Searching for the best lower bound from a fixed number of operators: one C–H σ bond and one unpaired electron of HS···CH₃···H with C 3.01 Å from S and 1.17 Å from H7

The reacting complex HS···CH₃···H, with C 3.01 Å from S and 1.17 Å from H7, in a straight line. We keep 3 electrons in 3 atom-centred combinations of ROHF/cc-pVDZ orbitals of the doublet, and freeze the other 24. They are 1 = sp(C→H7), 2 = s(H7), 3 = p(S).

Let a_p and b_p remove an up and a down electron from orbital p, and E_pq = a_p†a_q + b_p†b_q. Then H = Σ h_pq E_pq + ½ Σ (pq|rs) (E_pq E_rs − δ_qr E_ps) is defined by these rounded integrals, with h_pq = h_qp and (pq|rs) = (qp|rs) = (rs|pq). Any others are set to zero. That can drop small repulsion integrals. With that and the rounding, this H is only a model of the active space. Energies are in millihartree.
h11 = −1075, h22 = −987, h33 = −741, h12 = −367, h13 = −42, h23 = 9
(11|11) = 761, (11|22) = 468, (11|33) = 176, (22|22) = 783, (22|33) = 127, (33|33) = 481
(12|12) = 15
(11|12) = −3, (11|13) = −7, (22|12) = 24, (22|13) = −3, (33|12) = −6, (33|13) = −2, (33|23) = 2

E₀ is the lowest energy of this finite-basis H for N↑ = 2 up and N↓ = 1 down electrons. Write u_p = a_p†a_p and d_p = b_p†b_p for the occupations. ⟨H⟩ is linear in the moments, the expectation values of normal-ordered products, which make up the reduced density matrices (RDMs). As H is real, we can take the state to be real, so that a product and its adjoint have the same moment. Minimizing ⟨H⟩ over all values of the moments that meet a chosen set of necessary conditions is a semidefinite program, and gives a lower bound (the variational 2-RDM method, or bootstrap).

The N-representability conditions that we impose are:
- Sum rules: ⟨(N↑ − 2)X⟩ = ⟨(N↓ − 1)X⟩ = 0, where X is 1, a_p†a_q or b_p†b_q.
- Box bounds: a product of occupations has a moment between 0 and 1, and any other moment is within ±0.5.
- ⟨A†A⟩ ≥ 0 for each single operator A that is a product of one or two creators or annihilators.
- The square O†O has ⟨O†O⟩ ≥ 0 for every real combination O of the operators in a chosen basis, so that their moment matrix ⟨A†B⟩ is positive semidefinite. It has a block for each way of changing N↑ and N↓: a†a (with b†b and 1), a†b, b†a, aa, ba, bb, a†a†, a†b†, b†b†, a, b, a† and b†. Complete blocks give the P (pair), Q (hole pair) and G (particle–hole) conditions.

This H is small enough to diagonalize, so we do that first. To make a trial state, we take the main kets of the exact lowest state, and optimize and round their amplitudes. This trial state, which we don't normalize, gives an upper bound. In its kets, pq creates the singlet pair a_p†b_q† + a_q†b_p†, pp creates a_p†b_p†, and a lone p creates a_p†.
ψ = 100|12 3⟩ + 89|11 3⟩ + 73|22 3⟩ − 7|11 2⟩ − 7|33 1⟩ − 7|33 2⟩ + 5|22 1⟩
Its energy is U ≈ −2612.458, and its correlation energy, counted from the determinant of its most occupied natural orbitals, is 15.9. The orbitals hold 1.08, 0.92 and 1.00 electrons. By the gap we mean U minus the lower bound, and by a gain or loss a rise or fall of the lower bound. We also solve with complete blocks beforehand, and use that bound and E₀ to judge our progress and decide when to stop.

We start with an empty basis. The bound is then −2986.

We may add 10 operators, and want the smallest gap. We first choose them greedily. At each step we look for single operators or small groups that would rule out the current minimizer, and shortlist them, mainly by cheap estimates that use ψ. We try each candidate by solving again, and keep the one that raises the bound most per operator. Those that we show or work through are picked afterwards: the winner, and a sample that favours large gains and violations. Choices are made before rounding, and ties or very near ties are broken arbitrarily. Gains, losses and computed bounds follow from the rounded gaps, so a very small gain or loss shows as zero. Moments, matrix entries, weights and other diagnostics are each rounded from unrounded values, so they can disagree in the last digits, or show as zero when small. Numbers are computed in floating point unless they are called proved. Proved bounds are rounded outwards, and the windows between them come from the printed numbers, as do percentages. By the minimizer we mean the optimal moments, taken near their analytic centre if they aren't unique.

The dual solution is a certificate: it writes ⟨H⟩ as the bound plus nonnegative terms, such as weighted squares. A term's slack is its value in ψ, so the slacks add up to the gap and show where the bound, or ψ, falls short. In a tight certificate, an operator's square can therefore have a large weight only if the operator nearly annihilates ψ. A certificate's split into squares isn't unique, so squares that we quote in different places can come from different splits. In tables, O combines the new operators, and perhaps some already in the basis, so that its square has a negative average at the minimizer.

Step 1. The gap is 374. We try 22 candidates, and show 6.
The off-diagonal moments that lower the minimizer's energy most, relative to ψ, are ⟨a1†a3⟩ = 0.5 (0.03 in ψ; coefficient −84 in ⟨H⟩, counting every term with this moment), ⟨b1†b3⟩ = 0.5 (0.04 in ψ; coefficient −84 in ⟨H⟩), ⟨d2a1†a2⟩ = −0.5 (0.22 in ψ; coefficient 48 in ⟨H⟩) and ⟨a1†b2†b1a2⟩ = −0.5 (0.30 in ψ; coefficient 30 in ⟨H⟩).
add | O | ⟨O†O⟩ | in ψ | gain
a2†a1, d1, b1†b2 | a2†a1 − d1 + b1†b2 | −3.0 | 0.42 | 45
a1†b3, a2†b3 | a1†b3 + a2†b3 | −1.0 | 0 | 30
b1a1, b2a1 | b1a1 − b2a1 | −1.0 | <0.01 | 27
a1†b1†, a1†b2†, a2†b2† | a2†b2† + 0.9 a1†b2† + 0.4 a1†b1† | −2.2 | 0.02 | 69
a1†b2†, a2†b1†, a2†b2† | a1†b2† + a2†b2† + 0.7 a2†b1† | −3.4 | 0.20 | 96
a1†b2†, a2†b2† | a1†b2† + a2†b2† | −2.0 | <0.01 | 54
We keep a1†b2†, a2†b1† and a2†b2†. The operator a1†b2† + 0.9 a2†b2† puts an electron into the bonding combination of sp(C→H7) and s(H7), φ1 + 0.9φ2 (where φ_p is orbital p), which already holds 0.99 up electrons. So its square averages to only 0.012 in ψ, against 0.30 for a1†b2† alone. The new certificate has a1†b2† in the square of a2†b2† + 0.4 a1†b2† + 0.4 a2†b1†, with weight 95, and its cross terms with a1†b2† supply all of the coefficient 30 of ⟨a1†b2†b1a2⟩ in ⟨H⟩.

Step 2. The gap is 277.5. We try 22 candidates, and show 11.
Terms with most slack, taking at most one from each block: 92(0.5 − ⟨b1†b3⟩) has 42; 47(0.5 − ⟨a1†a3⟩) has 22; 47(0.5 − ⟨u2a1†a3⟩) has 22.
(a) The minimizer has ⟨a1†b1†b2a2⟩ = −0.5 (0.19 in ψ; coefficient 30 in ⟨H⟩), ⟨u1d1⟩ = 0 and ⟨u2d2⟩ = 0. For O = b1a1 + b2a2,
⟨O†O⟩ = ⟨u1d1⟩ + ⟨u2d2⟩ + 2⟨a1†b1†b2a2⟩ = 0.00 + 0.00 − 1.00 = −1.00, against 0.79 in ψ.
Adding b1a1 and b2a2 would constrain ⟨a1†b1†b2a2⟩, whose box-bound term has slack 21. They gain 15.0.
(b) The minimizer has ⟨d2a1†a2⟩ = 0.5 (0.22 in ψ; coefficient 48 in ⟨H⟩), ⟨u2⟩ = 0.67, ⟨d1⟩ = 0.33, ⟨d2⟩ = 0.33, ⟨u1u2⟩ = 0.34, ⟨d1d2⟩ = 0 and ⟨b1†b2⟩ = 0.5. For O = a1†a2 + b2†b1 − d2,
⟨O†O⟩ = [⟨u2⟩ − ⟨u1u2⟩] + [⟨d1⟩ − ⟨d1d2⟩] + ⟨d2⟩ + 2⟨a1†b1†b2a2⟩ − 2⟨d2a1†a2⟩ − 2⟨b1†b2⟩ = 0.33 + 0.33 + 0.33 − 1.00 − 1.00 − 1.00 = −2.01, against 0.44 in ψ.
Adding a1†a2, b2†b1 and d2 would constrain ⟨a1†b1†b2a2⟩, ⟨b1†b2⟩ and ⟨d2a1†a2⟩, whose box-bound terms have slack 21 + 10 + 5 = 36. They gain 29.6.
(c) The minimizer has ⟨u1d2⟩ = 0.33. For O = a1†b2 + 0.7 a2†b2,
⟨O†O⟩ = [⟨d2⟩ − ⟨u1d2⟩] + 0.49[⟨d2⟩ − ⟨u2d2⟩] − 1.4⟨d2a1†a2⟩ = 0.00 + 0.16 − 0.70 = −0.54, against less than 0.001 in ψ.
Adding a1†b2 and a2†b2 would constrain ⟨d2a1†a2⟩, whose box-bound term has slack 5. They gain 93.8.
Gains from other candidates: b1†a1 and b1†a2 → 0.0; b1a1, b2a1 and b2a2 → 109.0; b2a1 and b2a2 → 93.8; b1a2 and b2a2 → 65.0; a1†b1† → 24.0; a2†b3† → 0.0; a3†b1† → 0.0; a3†b2† → 0.0.
We keep a1†b2 and a2†b2. The operator a2†b2 + 1.1 a1†b2 puts an electron into the bonding combination of s(H7) and sp(C→H7), φ2 + 1.1φ1, which already holds 0.99 up electrons. So its square averages to only 0.012 in ψ, against 0.30 for a2†b2 alone. The new certificate has a2†b2 in the square of a1†b2 + 0.59 a2†b2, with weight 594.

Step 3. The gap is 183.7. We try 22 candidates, and show 6.
Slack in each block or other part of the certificate, leaving out any that rounds to zero: box bounds 156, single operators 8, a†b 4, a†b† 16.
Terms with most slack: 92(0.5 − ⟨b1†b3⟩) has 42; 47(0.5 − ⟨a1†a3⟩) has 22.
Off the diagonal, the energy is lowered most by ⟨a1†a3⟩ = 0.5 (0.03 in ψ; coefficient −84 in ⟨H⟩), ⟨b1†b3⟩ = 0.5 (0.04 in ψ; coefficient −84 in ⟨H⟩) and ⟨a1†b1†b2a2⟩ = −0.5 (0.19 in ψ; coefficient 30 in ⟨H⟩).
The minimizer has ⟨a1†b1†b2a2⟩ = −0.5 (0.19 in ψ; coefficient 30 in ⟨H⟩), ⟨d2⟩ = 0 (0.46 in ψ), ⟨d1⟩ = 1.00, ⟨u1d2⟩ = 0 and ⟨u2d1⟩ = 0.66. For O = a1†b2 − 0.7 a2†b1,
⟨O†O⟩ = [⟨d2⟩ − ⟨u1d2⟩] + 0.49[⟨d1⟩ − ⟨u2d1⟩] + 1.4⟨a1†b1†b2a2⟩ = 0.00 + 0.17 − 0.70 = −0.53, against 0.55 in ψ.
Adding a2†b1 would constrain ⟨a1†b1†b2a2⟩ and ⟨b1†b2⟩, whose box-bound terms have slack 21 + 10 = 31. It gains 15.2.
Other candidates:
add | O | ⟨O†O⟩ | in ψ | gain
a1†a2, a3†a2 | a3†a2 + 0.5 a1†a2 | −0.34 | 0.085 | 42.2
b2†b1, d2, b2†b3 | d2 + b2†b3 − 0.6 b2†b1 | −1.8 | 0.10 | 77.2
a3†b2 | a1†b2 + a3†b2 | −1.0 | 0.14 | 1.0
a2a1, a3a2 | a2a1 + 0.5 a3a2 | −0.34 | 0.085 | 42.2
a1†b1† | a1†b1† + a2†b1† | −1.0 | 0.02 | 20.8
We keep b2†b1, d2 and b2†b3. The operator b2†b1 − 1.1 d2 takes an electron from the antibonding combination of sp(C→H7) and s(H7), φ1 − 1.1φ2, which holds only 0.011 down electrons. So its square averages to only 0.025 in ψ, against 0.54 for b2†b1 alone. The new certificate has b2†b1 in the square of d2 − 0.93 b2†b1 + 0.14 b2†b3, with weight 371, and its cross terms with b2†b1 supply −692 of the coefficient −734 of ⟨b1†b2⟩ in ⟨H⟩.

Step 4. The gap is 106.5. We try 22 candidates, and show 9.
Slack by part: box bounds 91, single operators 2, a†a 8, a†b 3, a†b† 3.
Off the diagonal, the energy is lowered most by ⟨a1†a3⟩ = 0.5 (0.03 in ψ; coefficient −84 in ⟨H⟩), ⟨a1†b1†b2a2⟩ = −0.5 (0.19 in ψ; coefficient 30 in ⟨H⟩) and ⟨a2†a3⟩ = −0.5 (−0.03 in ψ; coefficient 18 in ⟨H⟩).
The minimizer has ⟨a1†b1†b2a2⟩ = −0.5 (0.19 in ψ; coefficient 30 in ⟨H⟩), ⟨u2⟩ = 0.47, ⟨d1⟩ = 0.54, ⟨d2⟩ = 0.45, ⟨u1u2⟩ = 0, ⟨d1d2⟩ = 0, ⟨b1†b2⟩ = 0.50 and ⟨d2a1†a2⟩ = 0.20. For O = b2†b1 + 0.9 a1†a2 − 0.9 d2,
⟨O†O⟩ = [⟨d1⟩ − ⟨d1d2⟩] + 0.81[⟨u2⟩ − ⟨u1u2⟩] + 0.81⟨d2⟩ + 1.8⟨a1†b1†b2a2⟩ − 1.8⟨b1†b2⟩ − 1.62⟨d2a1†a2⟩ = 0.54 + 0.38 + 0.36 − 0.90 − 0.90 − 0.32 = −0.84, against 0.40 in ψ.
Adding a1†a2 would constrain ⟨a1†b1†b2a2⟩, whose box-bound term has slack 21. It gains 21.3.
Other candidates:
add | O | ⟨O†O⟩ | in ψ | gain
u1 | b2†b3 − 0.5 u1 | −0.16 | 0.12 | 0.9
a2†a1 | b2†b1 − 0.9 d2 − 0.3 a2†a1 | −0.031 | 0.022 | 1.0
u2 | b2†b3 − 0.5 u2 | −0.18 | 0.10 | 5.4
a2†b1 | a1†b2 − 0.9 a2†b1 | −0.62 | 0.70 | 18.1
b1†a2, b2†a1 | b1†a2 − 0.9 b2†a1 | −0.61 | 0.71 | 10.2
a2a1, a3a2 | a2a1 + 0.6 a3a2 | −0.43 | 0.13 | 43.7
a1†b1† | a1†b1† + 0.9 a2†b1† | −0.87 | 0.009 | 20.5
a1†, a3† | a3† + 0.6 a1† | −0.43 | 0.13 | 43.7
We keep a2a1 and a3a2. To see why a2a1 and a3a2 go together, note that a2a1|11 2⟩ = a3a2|12 3⟩. These kets have amplitudes −7 and 100 in ψ, so they cancel in a2a1 + 0.07 a3a2. Its square averages to 0.000008 in ψ, against 0.0022 for a2a1 alone. The new certificate has a3a2 in the square of a2a1 + 0.16 a3a2, with weight 309.

With 10 operators added, the bound is −2675.3 and the gap is 62.8.

Later choices can make earlier ones redundant, so we next try swaps. We take out each of the added operators in turn, try up to 20 likely others in its place, and list the best of them. For up to seven rounds we make the best swap, unless it gains very little. After the first round, a table may show only the best swap and a random sample of the others.

Swap 1. The gap is 62.8.
Terms with most slack: 30(0.5 + ⟨a1†b1†b2a2⟩) has 21; the square of d2 − 0.92 b2†b1 + 0.05 b2†b3 with weight 378 has 8.
take out | gap without it | put in | gap then
b2†b1 | 132.6 | a1†b1† | 111.9
d2 | 126.5 | a1†b1† | 107.3
b2†b3 | 114.0 | a1†a2 | 92.7
a1†b2 | 184.4 | u2 | 123.1
a2†b2 | 184.4 | u2 | 123.1
a2a1 | 106.5 | a1†a2 | 85.2
a3a2 | 106.5 | a1†a2 | 85.2
a1†b2† | 214.1 | u2 | 165.0
a2†b1† | 102.0 | a2†b1 | 68.4
a2†b2† | 240.2 | a2†b1 | 198.6
These swaps would gain very little, if anything, so we stop.

A greedy search favours the blocks that it has already opened. So for each block that lacks more than 3 operators at the start, we also try filling it first, and using the others only once it stops gaining. In both stages we undo any last steps that gain little per operator. These are the operators picked, with the gap after each:
Block a†a first: a1†a2, a2†a1, d1 and b1†b2 → 304; u2 → 192.6; b1†b3 → 145.5; a3†a1 and d3 → 57.4; u1 → 23.43; b2†b1 → 12.54.
Block a†b first: a1†b1, a2†b1 and a2†b2 → 305; a1†b2 → 286.5; a1†b3 and a2†b3 → 160.5; a3†b1, a3†b2 and a3†b3 → 0.064.
Block b†a first: b1†a3 and b2†a3 → 359; b1†a1, b1†a2, b2†a1 and b2†a2 → 294.7; b3†a1, b3†a2 and b3†a3 → 260.2.
Block ba first: b1a1, b2a1 and b1a2 → 305; b2a2 → 213.7; b3a1 and b3a2 → 154.2; b1a3, b2a3 and b3a3 → 69.1.
Block a†b† first: a1†b2†, a2†b1† and a2†b2† → 277.5; a1†b1† → 253.5; a1†b3† and a2†b3† → 167.4; a3†b3† → 165.4; a3†b2† → 157.5; a3†b1† → 87.8.
We also try a beam search, with a tighter shortlist. It extends each basis by only its most promising candidates, and keeps the best four such bases of each size, counting those with equal gaps as one. It picks these, with the gap after each: b1a1 and b2a1 → 347; b1a2 → 305; b2a2 → 213.7; b3a1 → 208.7; a1†b3 and a2†b3 → 128.6; a1†b1 → 86.0; a1†b2 → 65.0; a3†b1 → 60.2.

We can also work downwards, by completing blocks and then repeatedly dropping the new operators that the certificate needs least, until few enough are left:
blocks completed | new operators | gap with them all | left after pruning | gap
a†a | 19 | 1.309 | 1, u1, a1†a2, a1†a3, a2†a1, u2, b1†b2, b2†b1, d2, b3†b1 | 42.4
all | 79 | 0.064 | a1†b1, a1†b2, a1†b3, a2†b1, a2†b2, a2†b3, a3†b1, a3†b2, a3†b3, b2a2 | 0.064

The best choice that we kept is a1†b1, a1†b2, a1†b3, a2†b1, a2†b2, a2†b3, a3†b1, a3†b2 and a3†b3, with a gap of 0.064 against the greedy 62.8. It has 2 operators in common with the greedy choice.

Completing every block, which gives all of P, Q and G, would leave a gap of 0.064. Adding the T1 and T2 conditions as well, ⟨O†O + OO†⟩ ≥ 0 for every cubic O, would leave 0.064.

For a proof in whole numbers, we take the conditions that we chose, and leave out operators or split blocks wherever that loses little. We then search for whole numbers near their sum-of-squares certificate for 20⟨H⟩, by lattice reduction and simulated annealing. Each Gram matrix Z below is given by its lower triangle. It is positive semidefinite, since in Gaussian elimination every pivot is positive, and so Σ Z_AB ⟨A†B⟩ ≥ 0.

a3†b2: 25289
a3†b1: −6913 23089
a1†b2: 960 0 18677
a2†b3: 0 0 0 17757
a1†b3: 0 0 220 7573 17538
a2†b1: 0 −180 −300 −1020 0 16677
a1†b1: 0 1040 −6973 0 −940 7513 11597
a2†b2: −180 0 6973 220 0 −7513 −300 11597
a3†b3: 180 −1040 0 −220 940 0 0 0 11230
Pivots: 25289, 21199, 18637, 17757, 14306, 16599, 5544, 2.1, 530

Sum rules: (N↑ − 2)(−16296 + 4996 u1 − 226 a1†a2 − 120 a1†a3 + 4016 u2 − 1476 u3 + 26609 d1 − 14066 b1†b2 − 2160 b1†b3 + 27829 d2 + 440 b2†b3 + 20850 d3) + (N↓ − 1)(−19645 + 208 u1 + 14906 a1†a2 + 1800 a1†a3 − 572 u2 − 360 a2†a3 − 5749 d1 − 240 b1†b2 − 120 b1†b3 − 6782 d2 − 12268 d3)
Subtract the averages of all these from 20⟨H⟩. For example, these coefficients of 20⟨H⟩ split as follows:
⟨a1†a2⟩: −14680 = −14680 (sum rules)
⟨b1†b2⟩: −14680 = −42798 (a†b) + 28132 (sum rules) − 14 (remainder)
⟨a1†b2†b1a2⟩: 600 = 600 (a†b)
⟨d2a1†a2⟩: 960 = −13946 (a†b) + 14906 (sum rules)
⟨u2b1†b2⟩: 960 = 15026 (a†b) − 14066 (sum rules)
The remainder is −52237 + 48⟨u1u2⟩ + 19⟨u2d3⟩ + 21591⟨d1d2⟩ + 21537⟨d1d3⟩ + 21590⟨d2d3⟩ − 14⟨b1†b2⟩ − 14⟨u3a1†a2⟩, which by the box bounds is at least −52251.
So E₀ ≥ −52251/20. The computed bound was −2612.522, so this shorter proof gives up 0.028.

With the trial state, we have proved −2612.550 ≤ E₀ ≤ −2612.458, a window of 0.092, or 0.58% of ψ's correlation energy. Our earlier diagonalization gave E₀ ≈ −2612.522, so the lower bound is off by 0.028 and the upper by 0.064.